A particle in an octomino

· A · · ·
· B · · ·
· C D E F
G H · · ·

A to H are unit squares. Bound the lowest eigenvalue λ of the continuum −∇² in the lettered region, with ψ = 0 on its walls. Where is the coarse lower bound's slack?

Bounds are rounded outwards (lower ones down, upper ones up). Gaps come from the printed bounds.

Enlarging the region lowers λ, so the enclosing 5×4 box gives λ ≥ π²(1/25 + 1/16) ≥ 1.011. Rounding it into a disc of the same area 8 also lowers it (Faber–Krahn), so λ ≥ 2.4048²π/8 ≥ 2.271. Along a wall-to-wall chord of length ℓ, the kinetic energy is at least π²/ℓ² per unit probability. Summed over the axis-parallel chords through a point, 1/ℓ² is 1/16 + 1/16 = 1/8 in C; 1/16 + 1/4 = 5/16 in H; 1/16 + 1 = 17/16 in A, B, D, E and F; 1/4 + 1 = 5/4 in G. So λ ≥ π²/8 ≥ 1.233.

The inscribed 1×4 rectangle ABCH gives λ ≤ 17π²/16 ≤ 10.49. A better trial state mixes the normalized ground states of three rectangles, each extended by zero: u₁ on ABCH (1×4, level 10.49), u₂ on CDEF (4×1, level 10.49) and u₃ on GH (2×1, level 12.34). Where they overlap, (∫uᵢuⱼ, ∫∇uᵢ·∇uⱼ) is (0.139, 0.172) for u₁u₂; (0.144, 0.445) for u₁u₃. These are rounded to the safe side, and ψ = 10u₁ + 9u₂ + 3u₃ has ∫ψ² ≥ 223.66 and ∫|∇ψ|² ≤ 2067.41, so λ ≤ 9.244.

Hersch's method gives each shared edge its own number p, and adds p∫ψ² over that edge to the energy on one side and −p∫ψ² on the other, which changes nothing in total. Each square then separates into intervals with these Robin coefficients at their ends (∞ at walls), and λ is at least the lowest square's level. The table gives each interval's two coefficients and its ground state, with rounded constants and coordinates measured within the square, and adds up the exact levels, each rounded down.

square | x ends: ground state | y ends: ground state | level ≥
A | (∞, ∞): sin(πx) | (−1.9, ∞): sinh(1.80(1−y)) | 9.86 − 3.24 = 6.62
B | (∞, ∞): sin(πx) | (−1.8, 1.9): sinh(1.80(1−y) + 1.8) | 9.86 − 3.24 = 6.62
C | (∞, 1.8): sin(2.25x) | (0.4, 1.8): cos(1.26y − 0.31) | 5.04 + 1.59 = 6.63
D | (−1.8, 1.8): exp(−1.8x) | (∞, ∞): sin(πy) | −3.24 + 9.86 = 6.62
E | (−1.8, 1.9): sinh(1.80(1−x) + 1.8) | (∞, ∞): sin(πy) | −3.24 + 9.86 = 6.62
F | (−1.9, ∞): sinh(1.80(1−x)) | (∞, ∞): sin(πy) | −3.24 + 9.86 = 6.62
G | (∞, −1.9): sinh(1.80x) | (∞, ∞): sin(πy) | −3.24 + 9.86 = 6.62
H | (1.9, ∞): sin(2.27(1−x)) | (∞, −0.4): sin(1.26y) | 5.14 + 1.59 = 6.73

Hence λ ≥ 6.62, set by A, B, D, E, F and G. Subdividing tightens this. Each row below uses the optimal p on its grid for the lower bound, and Rayleigh–Ritz with piecewise biquadratic functions for the upper one. Graded parts grow as 1:3:5:… from both ends.

parts per side | numbers p | functions | lower | upper | gap/upper | time
1 | 7 | 15 | 6.66 | 7.92 | 16% | 8 ms
2 equal | 46 | 93 | 7.00 | 7.79 | 10% | 10 ms
4 equal | 220 | 441 | 7.33 | 7.71 | 4.9% | 30 ms
8 equal | 952 | 1905 | 7.51 | 7.68 | 2.2% | 90 ms
8 graded | 952 | 1905 | 7.584 | 7.665 | 1.1% | 0.1 s
16 graded | 3952 | 7905 | 7.638 | 7.662 | 0.31% | 0.5 s

The certificate's 6.62 closes 81% of the gap between Faber–Krahn's 2.271 and the upper bound 7.662.

With undivided squares, the best p makes all 8 levels equal, and their Lagrange multipliers act as probabilities. On the best trial state the 8 inequalities have a total slack of 7.662 − 6.66 ≈ 1.0. The shares, uncertified, are:

square | multiplier | trial probability | slack
C | 50.7% | 55.5% | 55.8%
H | 23.8% | 19.2% | 31.9%
D | 13.8% | 13.6% | 5.6%
B | 5.7% | 7.9% | 3.9%
G | 5.5% | 2.8% | 2.8%
E | 0.4% | 0.7% | <0.1%
the other two together | 0.1% | 0.3% | <0.1%